Onsager's bound for 8 ions in an anisotropic harmonic trap

8 classical point ions move in three dimensions, each of charge q = 1. A pair at distance r has the energy qq′/r, and the trap gives each particle (x² + y² + 2z²)/2. Enclose the lowest energy E₀.

Bounds are rounded outwards (lower ones down, upper ones up), and the balanced spring constants down. Gaps come from the printed bounds.

Onsager's idea is to smear each charge over a ball of radius a. By Newton's theorem that can only lower the repulsions, and it adds the self-energy 3q²/(5a). The result is a charged fluid, whose energy is convex in its density, so it can't lie below the fluid's equilibrium.

The fluid. A uniform ellipsoid with charge Q = 8 cancels the trap if its semi-axes have the product 3Q/4 = 6 and its depolarizing factors are 1/4, 1/4 and 1/2. The semi-axes X, Y, Z = 2.2167, 2.2167, 1.2211 balance spring constants of 0.9999, 0.9999, 1.9999, just below the true ones, which keeps the bound valid. Its energy is 0.9Q² R_F(X², Y², Z²) = 57.6 × 0.533715 ≈ 30.742, with Carlson's elliptic integral.

Smearing also raises a particle's trap energy by (2/5)qa². The two costs are least at a³ = (3/4)q, when the ball has the fluid's density, and then total 0.9q²/a. So a = 0.9086, and with the unrounded a each particle costs 0.99058. Subtracting 7.925 gives E₀ ≥ 22.817.

The best of 300 numerical descents gives 22.817 ≤ E₀ ≤ 23.002. Smearing adds 1.321 to each of its second moments Σqx², which the table compares with the fluid's.
axis | fluid's edge | farthest particle | fluid's moment | crystal's | smeared crystal's
x | 2.22 | 1.46 | 7.862 | 6.630 | 7.951
y | 2.22 | 1.41 | 7.862 | 6.629 | 7.950
z | 1.22 | 0.72 | 2.386 | 1.038 | 2.359

Overlapping balls account for 8.7% of the gap (uncertified, from unrounded values): 19 pairs within 1.82, the closest at 1.44. The rest is the smeared crystal's energy above the fluid's. Relative to the correlation energy, 7.740, by which the crystal undercuts the 30.742 of the fluid, the gap is 2.4%. Other shapes, each at its best size, do no better:
smearing | lower bound | gap
hollow spheres | 22.421 | 7.5%
Gaussian clouds | 22.548 | 5.9%

By the virial theorem the trap holds a third of E₀, so in any ground state its energy is between 7.605 and 7.668.